Delsarte–Yudin and Cohn–Woo three-point bounds for 33 particles on the sphere S¹² with the exponential repulsion exp(−1.5r)

N = 33 classical particles lie on the unit sphere in ℝ¹³, and r is the chord between two. The energy E sums exp(−1.5r) over all 528 pairs, and E₀ is its minimum.

Bounds are rounded outwards (lower ones down, upper ones up). The percentages that pairs and triples leave or close come from the printed bounds.

Write exp(−1.5r) as f(t), with t = x·y = 1 − r²/2. The zonal polynomials of S¹² are P₁ = t, P₂ = (13t² − 1)/12, P₃ = (5t³ − t)/4, P₄ = (85t⁴ − 30t² + 1)/56, … By the addition theorem, each structure factor S_k = 1 + (2/33) Σ_pairs P_k(t) is a sum of squares. For h = Σ c_k P_k,
E = 544.5 c₀ − 16.5 h(1) + Σ_pairs (f − h) + 16.5 Σ_(k≥1) c_k S_k,
so E₀ ≥ 544.5 c₀ − 16.5 h(1) if h ≤ f and c₁, c₂, … ≥ 0.

Where should h touch f? The uniform moments are ⟨t^j⟩ = 0, 1/13, 0, 1/65, … If S₁ to S_m vanished, a particle's 32 partners would have Σ t^j = 33⟨t^j⟩ − 1 = −1, 20/13, −1, −32/65, … up to j = m. Rule m, the Gauss or Radau quadrature for these sums, puts w partners at each root t of a polynomial. As f's derivatives are nonnegative, its Hermite interpolant there is an h ≤ f. Each has c_k ≥ 0, and proves E₀ ≥ 16.5 Σ w f. The last column is the rule's own 1 + Σ w P_(m+1)(t), which no real configuration can make negative. All entries are calculated from the unrounded t and w.
m | polynomial | t (w) | f(t) | lower bound | S_(m+1)
1 | 32t + 1 | −1/32 (32) | 0.1160 | 61.24 | −1.6
2 | (t + 1)(403t − 7) | −1 (1.53), 0.017 (30.47) | 0.04979, 0.1221 | 62.650 | −0.66
3 | 247t² + 156t − 7 | −0.674 (3.28), 0.042 (28.72) | 0.06429, 0.1254 | 62.907 | 1.8
At m = 4, the rule has a root outside (−1, 1). Rule 3 has S₅ = 1.0, S₆ = 0.82, S₇ = 1.0, S₈ = 1.0, S₉ = 1.0, and nothing negative up to k = 16, so by duality those degrees add nothing.

For an explicit h of degree 3, round the nodes to −0.7, −0.7, 0, 0 (doubled where h is tangent). Calculated unrounded and shown to 6 decimals, f's divided differences are
order 0: 0.062922, 0.062922, 0.119873, 0.119873
order 1: 0.051186, 0.081359, 0.127145
order 2: 0.043104, 0.065408
order 3: 0.031862
h = 0.062922 + 0.051186(t + 0.7) + 0.043104(t + 0.7)² + 0.031862(t + 0.7)²t
= 0.119873 + 0.127145t + 0.087711t² + 0.031862t³
= 0.12662 + 0.133517 P₁ + 0.080964 P₂ + 0.02549 P₃.
Here f − h = (t + 0.7)²t² f⁽⁴⁾(ξ)/24 ≥ 0, h(1) = 0.366591 and E₀ ≥ 62.89.

Could real particles follow rule 3? Call its shells A, B. The polynomials ℓ_a = Σ ℓ_ak P_k that are 1 on shell a and 0 on the others are 0.0588 − 1.3972 P₁, 0.9412 + 1.3972 P₁. Sums of their products would be uniform averages, so a pair in shell c, at t, would carry 33 Σ ℓ_ak ℓ_bk P_k(t)/n_k − ℓ_a(1)δ_bc − ℓ_b(1)δ_ac triangles with the other sides a and b, where n_k = 1, 13 counts harmonics. The table uses the unrounded t and ℓ.
ab on c | Gram determinant | count
AA on A | −0.973 | −0.547
AB on A | 0.129 | 2.826
BB on A | 0.54 | 25.896
AA on B | 0.129 | 0.322
AB on B | 0.54 | 2.956
BB on B | 0.995 | 24.766
The count is negative for AA on A. About one particle, each of its B partners would see others at azimuthal cosines −0.677 (×2.956), 0.04 (×24.766), so (from the unrounded values) their structure factors on S¹¹ would start 0, 0, 0.11, 1.73, 1.07, 0.79.

For three distinct particles x, y, z let u = x·y, v = x·z, p = y·z − uv and q = (1 − u²)(1 − v²). The zonal polynomials of the azimuths about x become Q₀ = 1, Q₁ = p, Q₂ = (12p² − q)/11, Q₃ = (14p³ − 3pq)/11, Q₄ = (224p⁴ − 84p²q + 3q²)/143, Q₅ = (288p⁵ − 160p³q + 15pq²)/143, … Averaged over triples, M_k[i, j] = 31⟨u^i v^j Q_k⟩ + ⟨u^(i+j) (1 − u²)^k⟩ is positive semidefinite, by the same addition theorem, and the Gram determinant requires q ≥ p². A semidefinite program adds this up to total degree D, and interval arithmetic verifies its bound.
D | moments | nearest shells t (w) with w > 0.06, uncertified | lower bound | seconds
6 | 22 | −1 (0.2), −0.63 (3), 0.02 (19.9), 0.1 (8.8) | 62.9255 | 0.1
8 | 40 | −0.78 (2), −0.16 (6.3), 0.06 (23.5), 0.47 (0.1) | 62.9809 | 0.6
10 | 66 | −1 (0.3), −0.76 (1.7), −0.33 (0.8), −0.01 (23.3), 0.19 (6) | 62.9932 | 0.5
12 | 101 | …, −0.91 (0.2), −0.74 (1.8), −0.1 (2.5), 0.01 (24.4), 0.26 (2.9) | 62.9992 | 3.2
14 | 146 | −1 (0.2), −0.74 (2.1), 3×10⁻⁵ (27), 0.27 (2.7) | 62.9994 | 6.7
16 | 203 | −1 (0.2), −0.74 (2), −0.06 (0.1), 0.0003 (26.9), 0.27 (2.7) | 62.9995 | 23

The best of 1000 numerical descents has, numerically, 2 kinds of site (25 + 8). Its pairs lie at t = −0.809 (×25), −0.800 (×8), −0.365 (×4), 0 (×450), 0.165 (×8), 0.309 (×25), 0.317 (×8), where f = 0.05766, 0.05807, 0.08388, 0.1199, 0.1439, 0.1715, 0.1733 (at the unrounded t). Its verified energy gives 62.9995 ≤ E₀ ≤ 63.0096. Random positions average 67.884, so the correlation energy (the amount that the upper bound saves) is 4.874. Pairs alone leave 2.1% of the correlation energy. Triples close 18.0% of that at D = 6, 72.0% at D = 8, 84.0% at D = 10, 89.9% at D = 12, 90.1% at D = 14 and 90.2% at D = 16, leaving 0.21%.

At D = 8 the gain over pairs (uncertified) falls to 58% without M₀, 19% without M₁ and 55% without M₂. It stays above 95% without any one of q ≥ p², M₃ and M₄. At D = 16, S₁ to S₅ are 0, 0.0036, 0.0047, 2.0, 0.63 in the relaxed optimum (where 0 means under 10⁻⁴) and 0, 0.0029, 0, 2.1, 0.62 in the trial. On the trial, the certificate's slack comes from M₂ (55%), M₃ (30%), penalized triangles (10%) and smaller terms (5%). No pair's slack can exceed the gap, so interval bounds on it show that a ground state has every r ≥ 0.22.